Model of an ion on its first red and second blue sidebands with a Stark term and a Kerr term: which of two sectors lies lower

A doublet (σz = ±1, σ₊ = σ₋† = |↑⟩⟨↓|) couples to an untruncated oscillator a. In units of a's quantum,
H = a†a + 2.5σz + 0.25σz a†a + 0.05a†²a² + 0.8(aσ₊ + a†σ₋) + 0.4(a†²σ₊ + a²σ₋).
E₁ is the lowest energy among the states that H connects to |0,↓⟩ (no quanta), and E₂ the same for |0,↑⟩. Enclose E₂ − E₁.

Bounds are rounded outwards (lower ones down, upper ones up), and pivots are rounded down. Gaps come from the printed numbers.

First sector. aσ₊ annihilates |0,↓⟩, and a†²σ₊ and a†σ₋ alternately generate |0,↓⟩, |2,↑⟩, |3,↓⟩, |5,↑⟩, |6,↓⟩, …. In this chain d(n) = ⟨n|H|n⟩ and β(n) = ⟨n−1|H|n⟩², counting sites from 0.
|3j,↓⟩: d(2j) = 3j − 2.5 − 0.25(3j) + 0.05(3j)(3j−1) = 0.45j² + 2.1j − 2.5, β(2j) = 0.64(3j).
|3j+2,↑⟩: d(2j+1) = (3j+2) + 2.5 + 0.25(3j+2) + 0.05(3j+2)(3j+1) = 0.45j² + 4.2j + 5.1, β(2j+1) = 0.16(3j+2)(3j+1).
Thus d = −2.5, 5.1, 0.05, 9.75, 3.5, 15.3, 7.85, 21.75, … and β = 0, 0.32, 1.92, 3.2, 3.84, 8.96, 5.76, 17.6, ….

Second sector. a²σ₋ annihilates |0,↑⟩, and a†σ₋ and a†²σ₊ alternately generate |0,↑⟩, |1,↓⟩, |3,↑⟩, |4,↓⟩, |6,↑⟩, ….
|3j,↑⟩: d(2j) = 3j + 2.5 + 0.25(3j) + 0.05(3j)(3j−1) = 0.45j² + 3.6j + 2.5, β(2j) = 0.16(3j)(3j−1).
|3j+1,↓⟩: d(2j+1) = (3j+1) − 2.5 − 0.25(3j+1) + 0.05(3j+1)(3j) = 0.45j² + 2.4j − 1.75, β(2j+1) = 0.64(3j+1).
Thus d = 2.5, −1.75, 6.55, 1.1, 11.5, 4.85, 17.35, 9.5, … and β = 0, 0.64, 0.96, 2.56, 4.8, 4.48, 11.52, 6.4, ….

In the first sector, ψ = (50, −4, 2) has Σψ² = 2520 and Σdψ² = −6250 + 81.6 + 0.2 = −6168.2, and the links subtract 2(200√0.32 + 8√1.92) ≥ 248.4, so ⟨H⟩ ≤ (−6168.2 − 248.4)/2520 ≤ −2.546. For any weight q > 0, a link can lower the energy by at most qψ(n)² + (β/q)ψ(n−1)², by a completed square. So H ≥ diag R, with R(n) = d(n) − q(n) − β(n+1)/q(n+1) and q(0) = 0. In the second sector, q(2j) = 2(3j) and q(2j+1) = 0.64(3j+1) give
R(2j) = 0.45j² + 3.6j + 2.5 − 2(3j) − 1 = 0.45j² − 2.4j + 1.5,
R(2j+1) = 0.45j² + 2.4j − 1.75 − 0.64(3j+1) − 0.08(3j+2) = 0.45j² + 0.24j − 2.55.
Beyond site 3, R(n) ≥ R(6) = −1.65 ≥ x = −2.018, so there the pivots of H − x, eliminated inwards by p(n) = d(n) − x − β(n+1)/p(n+1), are at least q(n). From q(4) = 12, rounding down:
p(3): 3.118 − 4.8/12 → 2.718
p(2): 8.568 − 2.56/2.718 → 7.626
p(1): 0.268 − 0.96/7.626 → 0.142
p(0): 4.518 − 0.64/0.142 → 0.01
All are positive, so E₂ ≥ −2.018 > −2.546 ≥ E₁.

Conversely, for E₂, ψ = (9, −50, 6, −3) has Σψ² = 2626 and Σdψ² = 202.5 − 4375 + 235.8 + 9.9 = −3926.8, and the links subtract 2(450√0.64 + 300√0.96 + 18√2.56) ≥ 1365.4, so ⟨H⟩ ≤ (−3926.8 − 1365.4)/2626 ≤ −2.015. For E₁, q(2j) = 0.64(3j) and q(2j+1) = 2(3j+2) give
R(2j) = 0.45j² + 2.1j − 2.5 − 0.64(3j) − 0.08(3j+1) = 0.45j² − 0.06j − 2.58,
R(2j+1) = 0.45j² + 4.2j + 5.1 − 2(3j+2) − 1 = 0.45j² − 1.8j + 0.1.
Beyond site 3, R(n) ≥ R(5) = −1.7 ≥ x = −2.548, and from q(4) = 3.84:
p(3): 12.298 − 3.84/3.84 → 11.298
p(2): 2.598 − 3.2/11.298 → 2.314
p(1): 7.648 − 1.92/2.314 → 6.818
p(0): 0.048 − 0.32/6.818 → 0.001
Hence 0.528 ≤ E₂ − E₁ ≤ −2.015 + 2.548 = 0.533.

With more digits, and the two gaps' sum relative to the splitting of about 0.530:
last site kept | E₁ | E₂ | both gaps/splitting | decided | time
1 | [−2.5482, −2.5418] | [−2.06, −1.89] | 0.33 | yes | 5 ms
2 | [−2.54704, −2.54633] | [−2.019, −2.004] | 0.030 | yes | 5 ms
3 | [−2.546941, −2.546885] | [−2.0176, −2.0156] | 0.0039 | yes | 6 ms
4 | [−2.5469230, −2.5469192] | [−2.01748, −2.01732] | 3.1e-4 | yes | 7 ms
5 | [−2.54692275, −2.54692252] | [−2.017428, −2.017417] | 2.1e-5 | yes | 6 ms
So 0.529494 ≤ E₂ − E₁ ≤ 0.529506 from the last row, against 0.75 without the coupling. The last row's upper states have ⟨a†a⟩ ≈ 0.0213 and ⟨σz⟩ ≈ −0.986, against ⟨a†a⟩ ≈ 1.02 and ⟨σz⟩ ≈ −0.909 (uncertified).

With the couplings scaled by λ:
λ | E₂ − E₁
0.25 | [0.736, 0.737]
0.5 | [0.694, 0.695]
0.75 | [0.625, 0.626]
1 | [0.529, 0.530]
1.25 | [0.407, 0.408]
1.5 | [0.260, 0.261]
2 | [−0.0450, −0.0449]
Both levels are continuous in λ, so they cross between λ = 1.5 and 2.